Lowest level of a polyomino of 19 squares with repulsive and attractive walls

· · A · B C
· · D E F G
H I J K L M
N O · P · ·
Q R · · · ·
S · · · · ·

In the union of these 19 unit squares, a particle has the energy ∫|∇ψ|² + ∮αψ², so that ∂ψ/∂n + αψ = 0 on the boundary. Here α = −0.5 along the left of HNQS and the top of BC; and α = 1 on every other wall. Bound the lowest eigenvalue λ, in the continuum, and decide its sign. How does λ respond to a change of one wall?

Bounds are rounded outwards (lower ones down, upper ones up). Gaps come from the printed numbers.

A constant ψ gives λ ≤ (1×22 − 0.5×6)/19 = 1. Along a straight run of squares, the energy per unit probability is at least the lowest level of an interval with the same length and end coefficients.

direction | runs | length | α at the ends | level ≥
along x | A, P | 1 | 1, 1 | 1.7070
along x | BC | 2 | 1, 1 | 0.7401
along x | DEFG | 4 | 1, 1 | 0.2899
along x | HIJKLM | 6 | −0.5, 1 | −0.2492
along x | NO, QR | 2 | −0.5, 1 | −0.1898
along x | S | 1 | −0.5, 1 | 0
along y | ADJ, EKP, IOR | 3 | 1, 1 | 0.4340
along y | BFL, CGM | 3 | −0.5, 1 | −0.2312
along y | HNQS | 4 | 1, 1 | 0.2899

No square's two runs are cheaper than L's, so slicing gives λ ≥ −0.4804.

From above, try a piecewise bilinear ψ with these corner values:

 ·  ·  0  0  0  0  0
 ·  ·  0  1  0  0  0
 9  5  2  1  0  0  0
16  9  4  1  0  0  0
18 10  5  0  0  ·  ·
15  7  3  ·  ·  ·  ·
 8  4  ·  ·  ·  ·  ·

Summed over A to S, ∫|∇ψ|² = (4 + 0 + 0 + 10 + 6 + 0 + 0 + 372 + 154 + 34 + 6 + 0 + 0 + 352 + 156 + 4 + 438 + 160 + 382)/6 = 1039/3 and ∫ψ² = (4 + 0 + 0 + 40 + 12 + 0 + 0 + 3606 + 976 + 160 + 12 + 0 + 0 + 6496 + 1842 + 4 + 5844 + 1486 + 2788)/36 = 11635/18. The integral of ψ² is 859 where α = −0.5 and 204 where α = 1. So λ ≤ 435/2327 ≤ 0.1870.

Hersch's method gives each shared edge its own number p, and adds p∫ψ² over that edge to the energy on one side and −p∫ψ² on the other, which changes nothing in total. Each square then separates into intervals with these Robin coefficients at their ends (α at walls), and λ is at least the lowest square's level. The table gives each interval's two coefficients and its ground state, with rounded constants and coordinates measured within the square, and adds up the exact levels, each rounded down.

square | x ends: ground state | y ends: ground state | level ≥
A | (1, 1): cos(1.31x − 0.65) | (−1.221, 1): cosh(1.24(1−y) + 1.1) | 1.7070 − 1.5457 = 0.1613
B | (1, 0.149): cos(0.960x − 0.81) | (−0.19, −0.5): cosh(0.873y − 0.22) | 0.9213 − 0.7620 = 0.1593
C | (−0.149, 1): cos(0.736x + 0.20) | (0.287, −0.5): cosh(0.619y + 0.50) | 0.5423 − 0.3831 = 0.1592
D | (1, 0.621): cos(1.18x − 0.70) | (−1.126, 1.221): sinh(1.12(1−y) + 1.5) | 1.4023 − 1.2434 = 0.1589
E | (−0.621, 0.401): cosh(0.711(1−x) + 0.64) | (−0.059, 1): cos(0.815y + 0.072) | −0.5049 + 0.6639 = 0.1590
F | (−0.401, 0.366): cosh(0.429(1−x) + 1.3) | (0.163, 0.19): cos(0.585y − 0.27) | −0.1839 + 0.3426 = 0.1587
G | (−0.366, 1): sin(0.470(1−x) + 0.44) | (0.316, −0.287): sinh(0.247y + 1.1) | 0.2206 − 0.0612 = 0.1594
H | (−0.5, 0.627): sinh(0.423(1−x) + 0.82) | (−0.29, 1): sin(0.581(1−y) + 0.53) | −0.1791 + 0.3381 = 0.1590
I | (−0.627, 1.236): sinh(0.372(1−x) + 0.31) | (−0.317, 1): sin(0.545(1−y) + 0.50) | −0.1382 + 0.2970 = 0.1588
J | (−1.236, 0.821): cosh(1.28(1−x) + 0.76) | (1, 1.126): cos(1.34y − 0.64) | −1.6346 + 1.7955 = 0.1609
K | (−0.821, 0.595): cosh(0.877(1−x) + 0.83) | (1.221, 0.059): cos(0.964y − 0.90) | −0.7698 + 0.9288 = 0.1590
L | (−0.595, 0.579): cosh(0.602(1−x) + 2.0) | (1, −0.163): cos(0.723y − 0.94) | −0.3624 + 0.5227 = 0.1603
M | (−0.579, 1): sinh(0.372(1−x) + 0.39) | (1, −0.316): sin(0.546y + 0.50) | −0.1388 + 0.2985 = 0.1597
N | (−0.5, 0.628): sinh(0.422(1−x) + 0.82) | (0.069, 0.29): cos(0.581y − 0.12) | −0.1785 + 0.3376 = 0.1591
O | (−0.628, 1): sinh(0.478(1−x) + 0.52) | (0.095, 0.317): cos(0.622y − 0.15) | −0.2282 + 0.3874 = 0.1592
P | (1, 1): cos(1.31x − 0.65) | (1, −1.221): cosh(1.24y + 1.1) | 1.7070 − 1.5457 = 0.1613
Q | (−0.5, 0.747): sinh(0.342(1−x) + 0.49) | (0.404, −0.069): cos(0.525y − 0.66) | −0.1170 + 0.2757 = 0.1587
R | (−0.747, 1): sinh(0.676(1−x) + 0.82) | (1, −0.095): cos(0.785y − 0.91) | −0.4567 + 0.6160 = 0.1593
S | (−0.5, 1): 1 + 1.00(1−x) | (1, −0.404): sin(0.400y + 0.38) | 0.1598

Hence λ ≥ 0.1587, set by F and Q. Subdividing tightens this. Each row below uses the optimal p on its grid for the lower bound, and Rayleigh–Ritz with piecewise biquadratic functions for the upper one. The best trial state's kinetic energy is 0.529. Graded parts grow as 1:3:5:… from both ends.

parts per side | numbers p | functions | lower | upper | gap/kinetic energy | time
1 | 24 | 105 | 0.1591 | 0.1632 | 0.78% | 10 ms
2 equal | 124 | 361 | 0.1608 | 0.1626 | 0.34% | 30 ms
4 graded | 552 | 1329 | 0.16181 | 0.16228 | 0.089% | 70 ms
8 graded | 2320 | 5089 | 0.16211 | 0.16224 | 0.025% | 0.3 s
16 graded | 9504 | 19905 | 0.162198 | 0.162231 | 0.0062% | 1.2 s

The attraction is too weak to pull λ below zero, which the printed certificate is the first to prove.

With a single wall changed, the same two methods give these enclosures of λ, for seven of the 18 walls.

wall | α | lower | upper
left of HNQS | −0.5 → 0 | 0.4796 | 0.4798
top of BC | −0.5 → 0 | 0.1622 | 0.1624
right of A | 1 → 0 | 0.1620 | 0.1621
left of AD | 1 → 0 | 0.1596 | 0.1597
bottom of P | 1 → 0 | 0.1620 | 0.1622
left of P | 1 → 0 | 0.1618 | 0.1620
top of A | 1 → 0 | 0.1621 | 0.1622